# A lower bound on the energy of every unrestricted Hartree–Fock determinant with a given spin projection: 6 electrons in 4 orbitals of nitrosamine with its N2–O bond stretched to 1.40 Å

Nitrosamine (H₂N₂O, SMILES NN=O, with its heavy atoms numbered from the left), with its N2–O bond stretched from 1.22 to 1.40 Å. We keep 6 electrons in 4 localized RHF/6-31G orbitals, and freeze the other 18. Filled in the mean field: 1 = sp(N2), 2 = σ(N2–O), 3 = π(N2–O). Empty: 4 = σ*(N2–O).

H = Σ h_pq E_pq + ½ Σ (pq|rs) (E_pq E_rs − δ_qr E_ps), where E_pq = a†_p↑ a_q↑ + a†_p↓ a_q↓. It is defined by these rounded integrals, in units of 10 millihartree, with h_pq = h_qp and (pq|rs) = (qp|rs) = (rs|pq). Any others are zero.
h11 = −321, h22 = −379, h33 = −288, h44 = −285, h12 = −22, h14 = −11, h24 = −11
(11|11) = 81, (11|22) = 51, (11|33) = 36, (11|44) = 49, (22|22) = 76, (22|33) = 56, (22|44) = 71, (33|33) = 61, (33|44) = 58, (44|44) = 72
(12|12) = 2, (13|13) = 2, (14|14) = 3, (23|23) = 4, (24|24) = 21, (34|34) = 3
(11|12) = 1, (11|14) = −2, (11|24) = 15, (22|12) = 3, (22|14) = 4, (22|24) = 2, (33|12) = 1, (33|14) = 3, (33|24) = −10, (44|12) = 1, (44|14) = 4, (44|24) = −4
(12|14) = 2, (12|24) = 2, (13|23) = 1, (13|34) = 1, (14|24) = −1, (23|34) = −1

Proved bounds are rounded outwards, and the gaps between them come from the printed numbers. Means, estimates and other approximate numbers below are rounded one at a time, so a list of them can miss its exact total in the last digit, and one that shows as zero may just be small.

Let E be the lowest energy of any single determinant with three up and three down electrons, whose orbitals are real combinations of these and may differ between the spins. A self-consistent field calculation finds only a stationary point. The aim is to prove how far below it the global minimum can be.

## The energy as a quadratic polynomial

A determinant is described by a density matrix γ for each spin, which is symmetric, has γ² = γ, and has the number of electrons as its trace. The mean-field determinant |2220⟩ has the energy −1202. If δ↑ and δ↓ are the changes in γ from it, and δ is their sum, the energy changes by exactly
Σ_σ tr F_σ δ_σ + ½ Σ (pq|rs) δ_pq δ_rs − ½ Σ_σ Σ (pr|qs) δ_σpq δ_σrs.
Its Fock matrix F_σpq = h_pq + Σ (pq|rs)(γ↑ + γ↓)_rs − Σ (pr|qs) γ_σrs is
for both spins: F11 = −70, F22 = −95, F33 = −49, F44 = 44, F12 = −17, F14 = −2
The exchange term makes this polynomial non-convex. But we may add Σ_σ tr Λ_σ (γ_σ² − γ_σ) for any symmetric matrices Λ, as that is zero for every determinant. It adds tr Λ δ² to the quadratic part. If that makes it positive definite, completing the square gives a lower bound. We settle for the first such bound that comes within 2 millihartree of our upper bound, if one does.

## The natural multipliers

To cancel the linear terms among the filled orbitals and among the empty ones, take Λ = γ (μ − F) γ + (1 − γ)(F − μ)(1 − γ), where μ is free because the trace of δ_σ is zero. That leaves only the elements of F between filled and empty orbitals, which vanish at a stationary point. Choose μ to make the quadratic part as positive as possible:
for both spins, μ = −7: Λ11 = 63, Λ22 = 88, Λ33 = 42, Λ44 = 51, Λ12 = 17

Two kinds of change are most likely to make the quadratic part negative, because they move the two spins oppositely and so cost no Coulomb energy. Let Δ = F_aa − F_ii, averaged over the spins that move. Rotating a filled orbital i towards an empty one a, with δ↑_ia = −δ↓_ia = x, gives 2x² (Δ − (ii|aa) − (ia|ia)). Moving occupation, with δ↑_aa = −δ↑_ii = −δ↓_aa = δ↓_ii = x, gives 2x² (Δ − ½ (ii|ii) − ½ (aa|aa) + (ia|ia)).

| i → a | Δ | bracket for rotating | bracket for moving occupation |
| --- | --- | --- | --- |
| 1 → 4 | 114 | 62 | 40.5 |
| 2 → 4 | 139 | 47 | 86 |
| 3 → 4 | 93 | 32 | 29.5 |

An exact Cholesky factorization shows that the quadratic part is positive definite on traceless δ↑ and δ↓. Its lowest eigenvalue, for tr δ↑² + tr δ↓² = 1, is about 13. Completing the square on the linear terms that remain puts the polynomial's minimum at most 0.12 below −1202, so E ≥ −1202.12.

## A lower determinant

Going downhill numerically from 40 random starts, and keeping the lowest result, leads to these orbitals, as unnormalized combinations of orbitals 1 to 4:
for both spins: (1, 0, 0, 0.03), (0, 1, 0, 0) and (0, 0, 1, 0)
Its occupations are about (2.00, 2.00, 2.00, 0.00), and its mean of S² is about 0.00. Evaluating its energy exactly gives E ≤ −1202.10, which is about 0.10 below the mean field.

## What correlation adds

Let E′ be the lowest energy of any state of 6 electrons.

H is small enough to diagonalize numerically, so we use the ground state and its energy to choose a short trial state, allowing up to six configurations and 20 determinants in all. For an upper bound, mix these configurations, where |↑↓22⟩ means a†_1↑ a†_2↓ a†_3↑ a†_3↓ a†_4↑ a†_4↓ acting on the vacuum, and so on:
φ1 = |2220⟩
φ2 = |2022⟩
φ3 = |↑↓22⟩ − |↓↑22⟩
φ4 = |↑22↓⟩ − |↓22↑⟩
The determinant |2220⟩ has the energy −2·321 − 2·379 − 2·288 + 81 + 76 + 61 + 4·51 + 4·36 + 4·56 − 2·2 − 2·2 − 2·4 = −1202. By the Slater–Condon rules, the lower triangle of ⟨φi|H + 1202|φj⟩ is
φ1: 0
φ2: 21, 184
φ3: 2, −34, 324
φ4: −4, −4, 42, 142
Take ψ′ = 50 φ1 − 6 φ2 − φ3 + 2 φ4. Then ⟨ψ′|H + 1202|ψ′⟩ = −6564 and ⟨ψ′|ψ′⟩ = 2546, so E′ ≤ −1202 − 6564/2546 ≤ −1204.57.

So no such determinant comes within 2.45 of the true energy.

## Result

So −1202.12 ≤ E ≤ −1202.10 is proved for this Hamiltonian. No such determinant is more than 0.02 below the one that was found.

# The same method for one N–O σ bond and two lone pairs of nitrosamine with its N2–O bond stretched to 1.90 Å

Nitrosamine (H₂N₂O, SMILES NN=O, with its heavy atoms numbered from the left), with its N2–O bond stretched from 1.22 to 1.90 Å. We keep 6 electrons in 4 localized RHF/6-31G orbitals, and freeze the other 18. Filled in the mean field: 1 = sp(N2), 2 = σ(N2–O), 3 = p(O). Empty: 4 = σ*(N2–O).

H = Σ h_pq E_pq + ½ Σ (pq|rs) (E_pq E_rs − δ_qr E_ps), where E_pq = a†_p↑ a_q↑ + a†_p↓ a_q↓. It is defined by these rounded integrals, in units of 10 millihartree, with h_pq = h_qp and (pq|rs) = (qp|rs) = (rs|pq). Any others are zero.
h11 = −304, h22 = −305, h33 = −246, h44 = −256, h12 = −24, h14 = −7, h24 = −10
(11|11) = 80, (11|22) = 54, (11|33) = 25, (11|44) = 33, (22|22) = 68, (22|33) = 37, (22|44) = 47, (33|33) = 77, (33|44) = 66, (44|44) = 72
(12|12) = 5, (14|14) = 1, (23|23) = 1, (24|24) = 12, (34|34) = 3
(11|12) = −2, (11|14) = −1, (11|24) = 13, (22|12) = 5, (22|14) = 2, (22|24) = 11, (33|12) = 2, (33|14) = 2, (33|24) = −14, (44|12) = 3, (44|14) = 2, (44|24) = −11
(12|14) = 2, (12|24) = 1, (23|34) = −1

Let E be the lowest energy of any single determinant with three up and three down electrons, whose orbitals are real combinations of these and may differ between the spins.

## The energy as a quadratic polynomial

The mean-field determinant |2220⟩ has the energy −1033.
Its Fock matrix F_σpq = h_pq + Σ (pq|rs)(γ↑ + γ↓)_rs − Σ (pr|qs) γ_σrs is
for both spins: F11 = −71, F22 = −61, F33 = −46, F44 = 20, F12 = −17, F14 = −1, F24 = −2

## The natural multipliers

Choose μ to make the quadratic part as positive as possible:
for both spins, μ = −14: Λ11 = 57, Λ22 = 47, Λ33 = 32, Λ44 = 34, Λ12 = 17

| i → a | Δ | bracket for rotating | bracket for moving occupation |
| --- | --- | --- | --- |
| 1 → 4 | 91 | 57 | 16 |
| 2 → 4 | 81 | 22 | 23 |
| 3 → 4 | 66 | −3 | −5.5 |

Here the quadratic part isn't positive. Its lowest eigenvalue, for tr δ↑² + tr δ↓² = 1, is about −4.8. For example, with the nonzero elements
δ↑11 = 1, δ↑22 = 1, δ↑33 = 1, δ↑44 = −3, δ↑24 = 1, δ↓11 = −1, δ↓22 = −1, δ↓33 = −1, δ↓44 = 3, δ↓24 = −1
it is −41. Either there is a lower determinant, or these multipliers are too weak to show that there isn't.

## A lower determinant

Going downhill numerically from 40 random starts, and keeping the lowest result, leads to these orbitals, as unnormalized combinations of orbitals 1 to 4:
for spin up: (1, 0, 0, 0.01), (0, 1, 0, 0.03) and (0, 0, 1, −0.33)
for spin down: (1, 0, 0, 0.01), (0, 1, 0, 0.03) and (0, 0, 1, 0.33)
Its occupations are about (2.00, 2.00, 1.80, 0.20), and its mean of S² is about 0.35. Evaluating its energy exactly gives E ≤ −1033.41, which is about 0.41 below the mean field.

Its Fock matrix, which the working uses unrounded, has these elements, apart from any that round to zero:
for spin up: F11 = −68.3, F22 = −59.5, F33 = −42.2, F44 = 13.8, F12 = −16.8, F13 = 0.5, F14 = −1.5, F23 = −4.8, F24 = −0.8, F34 = 20.6
for spin down: F11 = −68.3, F22 = −59.5, F33 = −42.2, F44 = 13.8, F12 = −16.8, F13 = −0.5, F14 = −1.5, F23 = 4.8, F24 = −0.8, F34 = −20.6

With the same rule for Λ about this determinant, the best choice is μ = −13 for spin up and μ = −13 for spin down.

The quadratic part's lowest eigenvalue is then about −4.8, which isn't enough.

## Using the limits on the occupations

So far nothing says directly that each occupation lies between 0 and 1. The term (pp|pp) δ↑_pp δ↓_pp can then be negative even for a filled or an empty orbital, by taking one spin's occupation outside that range. But γ↑_pp γ↓_pp and (1 − γ↑_pp)(1 − γ↓_pp) are nonnegative, so we may subtract multiples of them, which cancels part of that term. Tuning for the most positive quadratic part, with a penalty on large multiples, and then rounding, subtract
2(1 − γ↑11)(1 − γ↓11) + 7(1 − γ↑22)(1 − γ↓22) + 24 γ↑44 γ↓44

With the same rule for Λ about this determinant, the best choice is μ = −8 for spin up and μ = −8 for spin down.

The quadratic part's lowest eigenvalue is then about −1.9, which isn't enough.

## Tuning all the multipliers

Large enough multipliers always make the quadratic part positive, but they leave a linear term, and completing the square then costs something. Tuning all the multipliers numerically for the best bound, with a safety margin so that the quadratic part stays positive when they are rounded, gives
for spin up: Λ11 = 58.7, Λ22 = 50.5, Λ33 = 40, Λ44 = 29.8, Λ12 = 16.8, Λ13 = 0.1, Λ14 = 2.6, Λ23 = −1.1, Λ24 = −10, Λ34 = 1.3
for spin down: Λ11 = 58.7, Λ22 = 50.5, Λ33 = 40, Λ44 = 29.8, Λ12 = 16.8, Λ13 = −0.1, Λ14 = 2.6, Λ23 = 1.1, Λ24 = −10, Λ34 = −1.3
and, in place of any earlier ones, the nonnegative products to subtract are 79.8(1 − γ↑11)(1 − γ↓11) + 44.9(1 − γ↑22)(1 − γ↓22) + 3.8(1 − γ↑33)(1 − γ↓33) + 0.8 γ↑44 γ↓44.

An exact Cholesky factorization shows that the quadratic part is positive definite on traceless δ↑ and δ↓. Its lowest eigenvalue, for tr δ↑² + tr δ↓² = 1, is about 0.099. Completing the square on the linear terms that remain puts the polynomial's minimum at most 0.32 below −1033.41, so E ≥ −1033.73.

## What correlation adds

Let E′ be the lowest energy of any state of 6 electrons.

H is small enough to diagonalize numerically, so we use the ground state and its energy to choose a short trial state, allowing up to six configurations and 20 determinants in all. For an upper bound, mix these configurations, where |↑22↓⟩ means a†_1↑ a†_2↑ a†_2↓ a†_3↑ a†_3↓ a†_4↓ acting on the vacuum, and so on:
φ1 = |2220⟩
φ2 = |2022⟩
φ3 = |2202⟩
φ4 = |↑22↓⟩ − |↓22↑⟩
The determinant |2220⟩ has the energy −2·304 − 2·305 − 2·246 + 80 + 68 + 77 + 4·54 + 4·25 + 4·37 − 2·5 − 2·1 = −1033. By the Slater–Condon rules, the lower triangle of ⟨φi|H + 1033|φj⟩ is
φ1: 0
φ2: 12, 138
φ3: 3, 1, 23
φ4: −2, −2, 0, 120
Take ψ′ = 50 φ1 − 4 φ2 − 6 φ3 + φ4. Then ⟨ψ′|H + 1033|ψ′⟩ = −3580 and ⟨ψ′|ψ′⟩ = 2554, so E′ ≤ −1033 − 3580/2554 ≤ −1034.40.

So no such determinant comes within 0.67 of the true energy.

## Result

So −1033.73 ≤ E ≤ −1033.41 is proved for this Hamiltonian. No such determinant is more than 0.32 below the one that was found.

# The same method for one empty orbital and three lone pairs of nitrosamine with its N2–O bond stretched to 2.20 Å

Nitrosamine (H₂N₂O, SMILES NN=O, with its heavy atoms numbered from the left), with its N2–O bond stretched from 1.22 to 2.20 Å. It lies in the xy plane. We keep 6 electrons in 4 localized RHF/6-31G orbitals, and freeze the other 18. Filled in the mean field: 1 = s(N2), 2 = p(N2), 3 = pz(O). Empty: 4 = p(O).

H = Σ h_pq E_pq + ½ Σ (pq|rs) (E_pq E_rs − δ_qr E_ps), where E_pq = a†_p↑ a_q↑ + a†_p↓ a_q↓. It is defined by these rounded integrals, in units of 10 millihartree, with h_pq = h_qp and (pq|rs) = (qp|rs) = (rs|pq). Any others are zero.
h11 = −315, h22 = −272, h33 = −232, h44 = −240, h12 = −7, h14 = −9, h24 = −6
(11|11) = 73, (11|22) = 62, (11|33) = 26, (11|44) = 31, (22|22) = 63, (22|33) = 26, (22|44) = 32, (33|33) = 79, (33|44) = 69, (44|44) = 75
(12|12) = 11, (14|14) = 2, (24|24) = 5, (34|34) = 4
(11|12) = −1, (11|14) = 7, (11|24) = 9, (22|12) = −2, (22|14) = 5, (22|24) = 9, (33|12) = 5, (33|14) = −4, (33|24) = −10, (44|12) = 5, (44|14) = −4, (44|24) = −10
(12|14) = 2, (12|24) = −1, (14|24) = 3, (23|34) = −1

Let E be the lowest energy of any single determinant with three up and three down electrons, whose orbitals are real combinations of these and may differ between the spins.

## The energy as a quadratic polynomial

The mean-field determinant |2220⟩ has the energy −989.
Its Fock matrix F_σpq = h_pq + Σ (pq|rs)(γ↑ + γ↓)_rs − Σ (pr|qs) γ_σrs is
for both spins: F11 = −77, F22 = −44, F33 = −49, F44 = 13, F14 = 1

## The natural multipliers

Choose μ to make the quadratic part as positive as possible:
for both spins, μ = −16: Λ11 = 61, Λ22 = 28, Λ33 = 33, Λ44 = 29

| i → a | Δ | bracket for rotating | bracket for moving occupation |
| --- | --- | --- | --- |
| 1 → 4 | 90 | 57 | 18 |
| 2 → 4 | 57 | 20 | −7 |
| 3 → 4 | 62 | −11 | −11 |

Here the quadratic part isn't positive. Its lowest eigenvalue, for tr δ↑² + tr δ↓² = 1, is about −9.6. For example, with the nonzero elements
δ↑11 = 1, δ↑22 = 1, δ↑33 = 1, δ↑44 = −3, δ↑24 = 1, δ↓11 = −1, δ↓22 = −1, δ↓33 = −1, δ↓44 = 3, δ↓24 = −1
it is −200. Either there is a lower determinant, or these multipliers are too weak to show that there isn't.

## A lower determinant

Going downhill numerically from 40 random starts, and keeping the lowest result, leads to these orbitals, as unnormalized combinations of orbitals 1 to 4:
for spin up: (1, 0, 0, −0.02), (0, 1, 0, 0.02) and (0, 0, 1, −0.72)
for spin down: (1, 0, 0, −0.02), (0, 1, 0, 0.02) and (0, 0, 1, 0.72)
Its occupations are about (2.00, 2.00, 1.32, 0.68), and its mean of S² is about 0.90. Evaluating its energy exactly gives E ≤ −992.81, which is about 3.81 below the mean field.

Its Fock matrix, which the working uses unrounded, has these elements, apart from any that round to zero:
for spin up: F11 = −74.1, F22 = −41.7, F33 = −30.5, F44 = −7.3, F12 = −1.1, F13 = −1.7, F14 = 2.7, F23 = −5.4, F24 = 2.8, F34 = 34.7
for spin down: F11 = −74.1, F22 = −41.7, F33 = −30.5, F44 = −7.3, F12 = −1.1, F13 = 1.7, F14 = 2.7, F23 = 5.4, F24 = 2.8, F34 = −34.7

With the same rule for Λ about this determinant, the best choice is μ = −10 for spin up and μ = −10 for spin down.

The quadratic part's lowest eigenvalue is then about −7.5, which isn't enough.

## Using the limits on the occupations

Tuning for the most positive quadratic part, with a penalty on large multiples, and then rounding, subtract
45(1 − γ↑22)(1 − γ↓22) + 3 γ↑44 γ↓44

With the same rule for Λ about this determinant, the best choice is μ = −16 for spin up and μ = −16 for spin down.

The quadratic part's lowest eigenvalue is then about −1.1, which isn't enough.

## Tuning all the multipliers

Tuning all the multipliers numerically for the best bound, with a safety margin so that the quadratic part stays positive when they are rounded, gives
for spin up: Λ11 = 60.7, Λ22 = 27, Λ33 = 39.1, Λ44 = 34.7, Λ12 = 0.9, Λ13 = −1.1, Λ14 = −2.1, Λ23 = −0.9, Λ24 = −7.1, Λ34 = 1.2
for spin down: Λ11 = 60.7, Λ22 = 27, Λ33 = 39.1, Λ44 = 34.7, Λ12 = 0.9, Λ13 = 1.1, Λ14 = −2.1, Λ23 = 0.9, Λ24 = −7.1, Λ34 = −1.2
and, in place of any earlier ones, the nonnegative products to subtract are 47.6(1 − γ↑22)(1 − γ↓22) + 0.4(1 − γ↑33)(1 − γ↓33).

An exact Cholesky factorization shows that the quadratic part is positive definite on traceless δ↑ and δ↓. Its lowest eigenvalue, for tr δ↑² + tr δ↓² = 1, is about 0.063. Completing the square on the linear terms that remain puts the polynomial's minimum at most 0.72 below −992.81, so E ≥ −993.53.

That leaves room for a lower determinant, so we try 260 more random starts, but they do no better than the first 40.

## What correlation adds

Let E′ be the lowest energy of any state of 6 electrons.

H is small enough to diagonalize numerically, so we use the ground state and its energy to choose a short trial state, allowing up to six configurations and 20 determinants in all. For an upper bound, mix these configurations, where |22↑↑⟩ means a†_1↑ a†_1↓ a†_2↑ a†_2↓ a†_3↑ a†_4↑ acting on the vacuum, and so on:
φ1 = |22↑↑⟩
φ2 = |2↑↑2⟩
The determinant |22↑↑⟩ has the energy −2·315 − 2·272 − 232 − 240 + 73 + 63 + 4·62 + 2·26 + 2·31 + 2·26 + 2·32 + 69 − 2·11 − 2 − 5 − 4 = −996. By the Slater–Condon rules, the lower triangle of ⟨φi|H + 996|φj⟩ is
φ1: 0
φ2: −1, 34
Take ψ′ = 20 φ1 + φ2. Then ⟨ψ′|H + 996|ψ′⟩ = −6 and ⟨ψ′|ψ′⟩ = 401, so E′ ≤ −996 − 6/401 ≤ −996.01.

So no such determinant comes within 2.48 of the true energy.

## Result

So −993.53 ≤ E ≤ −992.81 is proved for this Hamiltonian. No such determinant is more than 0.72 below the one that was found.